Onsager's bound for 28 ions in a round harmonic trap

28 classical point ions move in three dimensions: 10 of kind A (charge q = 1, stiffness s = 1), 4 of kind B (charge q = 2, stiffness s = 3), 10 of kind C (charge q = 3, stiffness s = 4) and 4 of kind D (charge q = 1, stiffness s = 6). A pair at distance r has the energy qq′/r, and the trap gives each particle qsρ²/2, where ρ is its distance from the centre. Enclose the lowest energy E₀.

Bounds are rounded outwards (lower ones down, upper ones up). Percentage gaps come from the printed bounds, and shares of the gap are rounded so that they add up.

Onsager's idea is to smear each charge over a ball of radius a. By Newton's theorem that can only lower the repulsions, and it adds the self-energy 3q²/(5a). The result is a charged fluid, whose energy is convex in its density, so it can't lie below the fluid's equilibrium.

The fluid. A layer that encloses the charge y balances at ρ³ = y/s, and adds (3/2)(sy²)^(1/3) per unit charge, whose integral is 0.9(sy⁵)^(1/3). Stiffer kinds lie inside, with empty gaps between them.
kind | y | ρ | energy
D | 0 to 4 | 0 to 0.874 | 16.5
C | 4 to 34 | 1 to 2.041 | 495.4
B | 34 to 42 | 2.246 to 2.41 | 195.5
A | 42 to 52 | 3.476 to 3.733 | 195.3
The total is 902.7.

Smearing also raises a particle's trap energy by (3/10)qsa². The two costs are least at a³ = q/s, when the ball has the fluid's density, and then total 0.9q²/a. The table uses the unrounded a.
kind | a | cost each | cost in all
A | 1 | 0.9 | 9.0
B | 0.8736 | 4.12097 | 16.5
C | 0.9086 | 8.9152 | 89.2
D | 0.5503 | 1.63541 | 6.5
Subtracting 121.2 gives E₀ ≥ 781.5.

The best of 300 numerical descents gives 781.5 ≤ E₀ ≤ 793.0. Its particles lie at these ρ:
kind | fluid | crystal | 2a | median distance to the nearest particle of any kind
A | 3.48–3.73 | 10 at 3.52–3.55 | 2.00 | 2.43
B | 2.25–2.41 | 4 at 2.08 | 1.75 | 1.51
C | 1.00–2.04 | 10 at 1.54–1.58 | 1.82 | 1.30
D | 0.00–0.87 | 4 at 0.58 | 1.10 | 0.85

Overlapping balls account for 0.9% of the gap (uncertified, from unrounded values): 16 BC pairs within 1.78, the closest at 1.61 (under 0.1%); 16 CC pairs within 1.82, the closest at 1.55 (0.4%); 16 CD pairs within 1.46, the closest at 1.23 (0.3%) and 6 DD pairs within 1.10, the closest at 0.85 (0.2%). The rest is the smeared crystal's energy above the fluid's. Relative to the correlation energy, 109.7, by which the crystal undercuts the 902.7 of the fluid, the gap is 10%. Other shapes, each at its best size, do no better:
smearing | lower bound | gap
hollow spheres | 775.4 | 16%
Gaussian clouds | 777.4 | 14%
balls of one radius, 0.877 | 779.5 | 12%

By the virial theorem the trap holds a third of E₀, so in any ground state its energy is between 260.5 and 264.4.